How much do the electrons of Cf²⁺ repel?

The californium ion Cf²⁺ has 96 electrons and a fixed nucleus, with H = Σᵢ(−½∇ᵢ² − 98/rᵢ) + W (continuum, nonrelativistic, atomic units), where W sums 1/rᵢⱼ over 4560 pairs. Bound ⟨W⟩ and ⟨Σ1/rᵢ⟩ in an exact ground state, of energy E.

Bounds are rounded outwards (lower ones down, upper ones up). The gap and percentages come from the printed numbers.

The Hartree–Fock determinant [Rn] 5f¹⁰ ⁵I gives E ≤ −29816. So for any number t, a lower bound L on H + tW gives, in the ground state, t⟨W⟩ ≥ L − E ≥ L + 29816. Smearing the 96 electrons to Gaussians of width s lowers their repulsion, and their difference from a screening charge (charges q shaped like exp(−r²/a²)) has a positive Coulomb energy. Dropping that square gives Onsager's inequality W ≥ Σᵢu(rᵢ) − D, with u(r) = maxₛ[Σq erf(r/√(a² + s²))/r − 1/(√(2π)s)] and D = ΣΣqq′/√(π(a² + a′²)). That leaves independent electrons, whose lowest levels we add up. At t = 0, (q, a) = (3.9, 0.022), (15, 0.08), (38.2, 0.24), (37.5, 0.8) gives D ≤ 11504.56 (the unrounded sum of self-energies near 276, 1122, 2426, 701 and cross terms near 796, 698, 206, 2556, 789, 1935). At a few radii, with one term for each Gaussian and the smeared electron's self-energy last, adding the terms as rounded:

r | best s | u(r) | screened charge 98 − ru
0.01 | 0.011 | 170 + 209 + 179 + 53 − 36 = 575 | 92.3
0.03 | 0.016 | 115 + 198 + 178 + 53 − 25 = 519 | 82.4
0.1 | 0.035 | 39.0 + 134.2 + 168.1 + 52.6 − 11.4 = 382.5 | 59.8
0.3 | 0.082 | 13.0 + 50.0 + 115.3 + 50.3 − 4.9 = 223.7 | 30.9
1 | 0.28 | 3.90 + 15.00 + 38.20 + 33.93 − 1.42 = 89.61 | 8.4
3 | 1.2 | 1.30 + 5.00 + 12.73 + 12.46 − 0.33 = 31.16 | 4.5

Lower bounds on the filled levels of −½∇² − 98/r + u are 1s² −4242.93, 2s² −751.38, 2p⁶ −730.52, 3s² −195.51, 3p⁶ −184.70, 3d¹⁰ −164.04, 4s² −52.26, 4p⁶ −47.06, 4d¹⁰ −37.19, 4f¹⁴ −23.34, 5s² −12.37, 5p⁶ −10.22, 5d¹⁰ −6.35, 6s² −2.52, 6p⁶ −1.96, 5f¹⁰ −1.72, so E ≥ −18780.46 − 11504.56 ≥ −30286. That gap, 470 or 1.6% of the upper bound's size, gets divided by t, so t can't be small, while a large t distorts the atom.

The ground state's kinetic energy is |E| (virial theorem), so rescaling it gives the sharper 2|E| − t⟨W⟩ ≤ 2√(|E||L|). As |E| − √(|E||L|) grows with |E| here, 29816 may stand for |E|. The table shows both versions.

t | L | ⟨W⟩, plain | ⟨W⟩, rescaled
−1 | −45331 | ≤ 15515 | ≤ 13896
−0.7 | −40021 | ≤ 14579 | ≤ 13508
−0.5 | −36839 | ≤ 14046 | ≤ 13304
−0.3 | −33960 | ≤ 13814 | ≤ 13365
−0.2 | −32649 | ≤ 14165 | ≤ 13844
−0.15 | −32026 | ≤ 14734 | ≤ 14470
−0.07 | −31072 | ≤ 17943 | ≤ 17758
0.07 | −29555 | ≥ 3728 | ≥ 3736
0.15 | −28792 | ≥ 6826 | ≥ 6886
0.2 | −28345 | ≥ 7355 | ≥ 7448
0.3 | −27519 | ≥ 7656 | ≥ 7810
0.5 | −26108 | ≥ 7416 | ≥ 7662
0.7 | −25001 | ≥ 6878 | ≥ 7181

At t = −0.5, with u and D multiplied by 0.5, (q, a) = (2.3, 0.017), (9.9, 0.054), (30.3, 0.15), (53, 0.37) gives 0.5D ≤ 7955.03 (the unrounded sum of self-energies near 62.1, 362, 1221, 1514 and cross terms near 227, 260, 186, 1062, 792, 2269) and, per electron, the lower bounds 1s² −4474.47, 2s² −932.21, 2p⁶ −920.59, 3s² −328.05, 3p⁶ −321.40, 3d¹⁰ −308.70, 4s² −147.52, 4p⁶ −143.75, 4d¹⁰ −136.54, 4f¹⁴ −126.37, 5s² −80.22, 5p⁶ −78.15, 5d¹⁰ −74.20, 5f¹⁴ −68.77, 5g⁴ −62.29, so H + tW ≥ −28883.80 − 7955.03 ≥ −36839. Hence ⟨W⟩ ≤ 2(29816 − √(29816 × 36839))/(−0.5) ≤ 13304.

At t = 0.3, with u and D multiplied by 1.3, (q, a) = (4.2, 0.023), (17, 0.089), (36.4, 0.3), (18.8, 1) gives 1.3D ≤ 10885.40 (the unrounded sum of self-energies near 398, 1684, 2291, 183 and cross terms near 1139, 745, 116, 2901, 467, 961) and, per electron, the lower bounds 1s² −4155.59, 2s² −691.74, 2p⁶ −666.03, 3s² −160.73, 3p⁶ −148.19, 3d¹⁰ −124.23, 4s² −32.91, 4p⁶ −27.52, 4d¹⁰ −17.52, 4f¹⁴ −4.24, 5s² −4.22, 5p⁶ −2.52, 28 at the edge of the continuum −0.01, so H + tW ≥ −16633.08 − 10885.40 ≥ −27519. Hence ⟨W⟩ ≥ 2(29816 − √(29816 × 27519))/0.3 ≥ 7810.

So 7810 ≤ ⟨W⟩ ≤ 13304, around the determinant's 11092. The width is 50% of that value and 12 times the energy gap, and rescaling removed 11% of the plain interval. The virial theorem also gives 98⟨Σ1/rᵢ⟩ = ⟨W⟩ + 2|E|, so ⟨Σ1/rᵢ⟩ is between (7810 + 59632)/98 ≥ 688 and (13304 + 60572)/98 ≤ 754. The determinant has 2 × 97.4 + 2 × 23.2 + 6 × 23.2 + 2 × 9.2 + 6 × 9.1 + 10 × 9.1 + 2 × 4.2 + 6 × 4.1 + 10 × 4.0 + 14 × 3.8 + 2 × 2.0 + 6 × 1.9 + 10 × 1.7 + 10 × 1.2 + 2 × 0.8 + 6 × 0.7 ≈ 721, subshell by subshell. The ratio of repulsion to nuclear attraction, ⟨W⟩/(⟨W⟩ + 2|E|), lies between 0.114 and 0.183.